Relaxation rate of a birth–death process with stimulated and spontaneous emission

A count n = 0, 1, 2, … rises by one at rate b(n) = n(n − 1) + 2(n + 1) (pairwise autocatalysis + stimulated and spontaneous emission) and falls by one at rate d(n) = 0.1n(n − 1)(n − 2) + 6 min(n, 5) (three-body loss + service). Bound the generator's gap Δ, with no cut-off on n.

Bounds are rounded outwards (lower ones down, upper ones up), and the constant B in Hardy's inequality is rounded up. Percentages come from the printed bounds.

For any observable f, the differences f(n+1) − f(n) decay under a tridiagonal matrix whose row n is −d(n), a(n) = b(n) + d(n+1), −b(n+1). Constants drop out, so its lowest level is Δ. A positive trial vector with successive ratios v(n) gives Chen's Barta-type bound Δ ≥ inf κ(n), κ = a(n) − d(n)/v(n−1) − b(n+1)v(n).
With v = 1, κ = 0.3n² − 2.3n − 2 for n ≥ 5, and runs 4, 2, 0.6, −0.2, −0.4, −6, −5, −3.4, …. Its least value is at n = 5, and gives no bound.

From π(n+1)/π(n) = b(n)/d(n+1), the equilibrium π runs 0.62, 0.21, 0.069, 0.030, 0.016, 0.0096, 0.0073, 0.0063, 0.0058, 0.0053, 0.0048, 0.0042, 0.0034, 0.0027, 0.0020, …, with median 0. Hardy's inequality gives Δ ≥ 1/(4B), where B is the largest product of a tail's probability and the resistance Σ1/(πb) between it and the median. From the unrounded π, the largest is 0.03819 × 15.43 for n ≥ 7. So Δ ≥ 1/(4 × 0.59) ≥ 0.423.

To force κ ≥ x, take p(n) = b(n+1)v(n) from the pivots p(n) = a(n) − x − b(n)d(n)/p(n−1):
n | b | d | a | p at x = 1.18, rounded down | at 1.19, up
0 | 2 | 0 | 8 | 6.82 | 6.81
1 | 4 | 6 | 16 | 11.3 | 11.286
2 | 8 | 12 | 26.6 | 16.924 | 16.904
3 | 14 | 18.6 | 40.4 | 23.833 | 23.806
4 | 22 | 26.4 | 58 | 32.45 | 32.413
5 | 32 | 36 | 74 | 37.319 | 37.269
6 | 44 | 42 | 95 | 44.3 | 44.225
7 | 58 | 51 | 121.6 | 53.647 | 53.525
8 | 74 | 63.6 | 154.4 | 65.49 | 65.281
9 | 92 | 80.4 | 194 | 79.874 | 79.503
10 | 112 | 102 | 241 | 96.794 | 96.118
11 | 134 | 129 | 296 | 116.23 | 114.97
12 | 158 | 162 | 359.6 | 138.2 | 135.78
13 | 184 | 201.6 | 432.4 | 162.8 | 158.02
14 | 212 | 248.4 | 515 | 190.35 | 180.56
15 | 242 | 303 | 608 | 221.6 | 200.71
16 | 274 | 366 | 712 | 258.27 | 211.17
17 | 308 | 438 | 827.6 | 304.08 | 187.57
18 | 344 | 519.6 | 955.4 | 366.4 | 1.273
19 | 382 | 611.4 | 1096 | 457.38 | −182373
20 | 422 | 714 | 1250 | – | –
As p(19) ≥ b(20), continue with v = 1. Then κ(20 + j) − 1.18 ≥ 0.3j² + 9.7j + 70.82 ≥ 0, so Δ ≥ 1.18. The pivot −182373 shows that a finite block has a level at or below 1.19, so Δ ≤ 1.19.

The same two tests, with x optimized:
pivots kept | tail v | Δ ≥ | Δ ≤ | width over the best upper bound | seconds
4 | 1 | none | 3.93 | – | 0.04
8 | 1 | none | 2.35 | – | 0.04
12 | 1 | 0.294 | 1.47 | 99% | 0.04
15 | 1 | 1.089 | 1.255 | 14% | 0.04
19 | 1 | 1.1795 | 1.1897 | 0.86% | 0.03
23 | 1 | 1.18320 | 1.18360 | 0.034% | 0.05
27 | 1 | 1.18330 | 1.18332 | 0.0017% | 0.05

So 1.18330 ≤ Δ ≤ 1.18332, a width of 0.0017% of the upper bound. Hardy reaches 36% of that bound. The test function n has ⟨b⟩/Var n ≈ 8.93/4.96, about 1.52 times that bound (uncertified).